Charge transfer with six strictly correlated electrons on 9 sites of a square lattice

A finite lattice model has six electrons, at most two per site. The sites are A (0,0), B (1,0), C (0,1), D (1,1), E (2,1), F (0,2), G (1,2), H (2,2), J (3,2):

  A B
  C D E
  F G H J

The Coulomb pair energy 120/r is rounded to w = 120, 85, 60, 54, 42, 40, 38, 33 at squared distances r² = 1, 2, 4, 5, 8, 9, 10, 13. A pair on one site has w = 240. For 0 ≤ x ≤ 1 the mean occupations are ρ = A x, B 0.6, C 0.7, D 1, E 0.8, F 0.6, G 1.3 − x, H 0.7, J 0.3. A plan is a mixture of configurations (lists of occupied sites) with these means, and V(x) is the least mean repulsion of any plan.

The pair energies are
    A   B   C   D   E   F   G   H   J
A 240 120 120  85  54  60  54  42  33
B     240  85 120  85  54  60  54  42
C         240 120  60 120  85  54  38
D             240 120  85 120  85  54
E                 240  54  85 120  85
F                     240 120  60  40
G                         240 120  60
H                             240 120
J                                 240

Lower bounds. For a potential u on the sites, let c be the least of repulsion minus summed u over the 1554 configurations. Averaging over a plan gives V(x) ≥ c + Σ u_i ρ_i(x), a line of slope u_A − u_G. Each u below is optimal at the stated x, and a configuration that attains c is in brackets.
1. At x = 0, u = (35, 113, 179, 315, 181, 148, 319, 162, 0) has c = 1264 − 1160 = 104 (ADEFGH) and Σuρ = 1269.8 − 284x, so V ≥ 1373.8 − 284x.
2. At x = 1, u = (138, 175, 216, 334, 152, 90, 152, 128, 0) has c = 1324 − 1143 = 181 (ABCDEH) and Σuρ = 1053 − 14x, so V ≥ 1234 − 14x.
3. Lines 1 and 2 cross at x ≈ 0.52, where u = (94, 143, 197, 350, 167, 136, 233, 154, 0) has c = 1239 − 1110 = 129 (ABDFGH) and Σuρ = 1199.6 − 139x, so V ≥ 1328.6 − 139x.
4. Lines 1 and 3 cross at x ≈ 0.31, where u = (48, 97, 185, 327, 156, 125, 222, 155, 0) has c = 1324 − 1093 = 231 (ACDEGH) and Σuρ = 1111.6 − 174x, so V ≥ 1342.6 − 174x.
5. Lines 2 and 3 cross at x ≈ 0.76, where u = (108, 145, 186, 305, 145, 101, 186, 151, 0) has c = 1324 − 1081 = 243 (ABCDGH) and Σuρ = 1046.3 − 78x, so V ≥ 1289.3 − 78x.
6. Lines 1 and 4 cross at x ≈ 0.28, where u = (22, 97, 159, 290, 156, 125, 287, 155, 0) has c = 1264 − 1035 = 229 (ADEFGH) and Σuρ = 1140.9 − 265x, so V ≥ 1369.9 − 265x.
7. Lines 3 and 5 cross at x ≈ 0.64, where u = (100, 146, 178, 328, 167, 114, 208, 151, 0) has c = 1198 − 1006 = 192 (ABDEFH) and Σuρ = 1118.3 − 108x, so V ≥ 1310.3 − 108x.
8. Lines 2 and 5 cross at x ≈ 0.86, where u = (131, 168, 209, 327, 145, 120, 182, 128, 0) has c = 1324 − 1145 = 179 (ABCDGH) and Σuρ = 1088.3 − 51x, so V ≥ 1267.3 − 51x.
9. Lines 1 and 6 cross at x ≈ 0.21, where u = (16, 94, 156, 290, 156, 125, 290, 158, 0) has c = 1264 − 1035 = 229 (ADEFGH) and Σuρ = 1143 − 274x, so V ≥ 1372 − 274x.
10. Lines 3 and 7 cross at x ≈ 0.59, where u = (100, 146, 203, 353, 167, 139, 233, 151, 0) has c = 1239 − 1122 = 117 (ABDFGH) and Σuρ = 1208.3 − 133x, so V ≥ 1325.3 − 133x.
11. Lines 5 and 8 cross at x ≈ 0.81, where u = (127, 164, 205, 324, 145, 120, 186, 132, 0) has c = 1324 − 1138 = 186 (ABCDGH) and Σuρ = 1088.1 − 59x, so V ≥ 1274.1 − 59x.
12. Lines 1 and 9 cross at x = 0.18, where u = (37, 115, 181, 315, 181, 150, 319, 162, 0) has c = 1264 − 1164 = 100 (ADEFGH) and Σuρ = 1273.6 − 282x, so V ≥ 1373.6 − 282x.

Upper bounds. At both ends, and wherever the highest line changes, a plan attains it:
x = 0: 0.3 BDEFGH + 0.3 CDEFGH + 0.2 BCDGGJ + 0.1 BCDEGH + 0.1 CDEGGJ costs 0.3·1342 + 0.3·1408 + 0.2·1349 + 0.1·1373 + 0.1·1417 = 1373.8.
Lines 1 and 12, x = 0.2/2 = 0.1: 0.2 BCDEGH + 0.2 BCDGGJ + 0.2 BDEFGH + 0.2 CDEFGH + 0.1 ADEFGH + 0.1 CDEFGJ costs 0.2·1373 + 0.2·1349 + 0.2·1342 + 0.2·1408 + 0.1·1264 + 0.1·1246 = 1345.4.
Lines 12 and 9, x = 1.6/8 = 0.2: 0.3 BCDEGH + 0.2 ADEFGH + 0.2 CDEFGJ + 0.1 BCDFGH + 0.1 BCDGGJ + 0.1 BDEFGH costs 0.3·1373 + 0.2·1264 + 0.2·1246 + 0.1·1342 + 0.1·1349 + 0.1·1342 = 1317.2.
Lines 9 and 6, x = 2.1/9 = 7/30: 1/3 BCDEGH + 7/30 ADEFGH + 1/6 CDEFGJ + 2/15 BCDFGH + 1/15 BCDGGJ + 1/15 BDEFGJ costs (1/3)·1373 + (7/30)·1264 + (1/6)·1246 + (2/15)·1342 + (1/15)·1349 + (1/15)·1184 = 19621/15.
Lines 6 and 4, x = 27.3/91 = 0.3: 0.4 BCDEGH + 0.2 ADEFGJ + 0.2 BCDFGH + 0.1 ADEFGH + 0.1 CDEFGJ costs 0.4·1373 + 0.2·1109 + 0.2·1342 + 0.1·1264 + 0.1·1246 = 1290.4.
Lines 4 and 3, x = 14/35 = 0.4: 0.3 ADEFGJ + 0.3 BCDEGH + 0.2 BCDFGH + 0.1 ACDEGH + 0.1 BCDEFH costs 0.3·1109 + 0.3·1373 + 0.2·1342 + 0.1·1324 + 0.1·1276 = 1273.
Lines 3 and 10, x = 3.3/6 = 0.55: 0.25 ACDEGH + 0.25 BCDEFH + 0.15 ABDFGH + 0.15 ADEFGJ + 0.15 BCDEGJ + 0.05 BCDFGH costs 0.25·1324 + 0.25·1276 + 0.15·1239 + 0.15·1109 + 0.15·1219 + 0.05·1342 = 1252.15.
Lines 10 and 7, x = 15/25 = 0.6: 0.3 BCDEFH + 0.2 ABDFGH + 0.2 ACDEGH + 0.1 ACDEGJ + 0.1 ADEFGJ + 0.1 BCDEGJ costs 0.3·1276 + 0.2·1239 + 0.2·1324 + 0.1·1173 + 0.1·1109 + 0.1·1219 = 1245.5.
Lines 7 and 5, x = 21/30 = 0.7: 0.3 ACDEGJ + 0.3 BCDEFH + 0.2 ABDFGH + 0.1 ABDEFH + 0.1 ACDEGH costs 0.3·1173 + 0.3·1276 + 0.2·1239 + 0.1·1198 + 0.1·1324 = 1234.7.
Lines 5 and 11, x = 15.2/19 = 0.8: 0.3 ACDEGJ + 0.2 ABDEFH + 0.2 BCDEFH + 0.1 ABCDGH + 0.1 ABDFGH + 0.1 ACDEFH costs 0.3·1173 + 0.2·1198 + 0.2·1276 + 0.1·1324 + 0.1·1239 + 0.1·1239 = 1226.9.
Lines 11 and 8, x = 6.8/8 = 0.85: 0.25 ABDEFH + 0.25 ACDEGJ + 0.15 ABCDGH + 0.15 ACDEFH + 0.15 BCDEFH + 0.05 ABDFGJ costs 0.25·1198 + 0.25·1173 + 0.15·1324 + 0.15·1239 + 0.15·1276 + 0.05·1107 = 1223.95.
Lines 8 and 2, x = 33.3/37 = 0.9: 0.3 ABDEFH + 0.2 ACDEFH + 0.2 ACDEGJ + 0.1 ABCDGH + 0.1 ABCDGJ + 0.1 BCDEFH costs 0.3·1198 + 0.2·1239 + 0.2·1173 + 0.1·1324 + 0.1·1196 + 0.1·1276 = 1221.4.
x = 1: 0.3 ABDEFH + 0.3 ACDEFH + 0.2 ABCDGJ + 0.1 ABCDEH + 0.1 ACDEGJ costs 0.3·1198 + 0.3·1239 + 0.2·1196 + 0.1·1324 + 0.1·1173 = 1220.
Mixing neighbouring plans attains it in between, so V is exact throughout. Its greatest sag below its end-to-end chord is 39.28, and relative to that the largest gap was 76% with 2 lines, 17% with 3 or 4, 4.3% with 5 or 6, 3.4% with 7, 0.72% with 8 to 10 and 0.41% with 11.

At a kink two potentials are optimal, so their difference stops a combination of counts n from fluctuating:
x | slope | in every optimal plan
0.1 | −284 → −282 | n(ABCF) = 2
0.2 | −282 → −274 | 25n(J) + 21n(H) + 4n(AB) − 4n(G) = 21
7/30 | −274 → −265 | 2n(A) + n(BC) − n(GH) = 0
0.3 | −265 → −174 | 37n(D) + 26n(AC) − 65n(G) = −2, and also n(G) = 1
0.4 | −174 → −139 | 35n(AB) + 12n(D) + n(C) − 11n(J) − 12n(H) = 36, and also n(AB) = 1
0.55 | −139 → −133 | 2n(AC) + n(BDF) − n(H) = 4
0.6 | −133 → −108 | n(CDFG) = 3
0.7 | −108 → −78 | 30n(AC) + 22n(HJ) + 21n(B) + 9n(F) − n(D) = 81, and also n(ACF) = 2
0.8 | −78 → −59 | 2n(H) + n(EGJ) = 3
0.85 | −59 → −51 | 4n(ABC) + 3n(D) − 4n(GH) = 7
0.9 | −51 → −14 | 37n(FG) + 7n(HJ) = 44
For any bias b between −265 and −174, V(x) − bx is least at x = 0.3.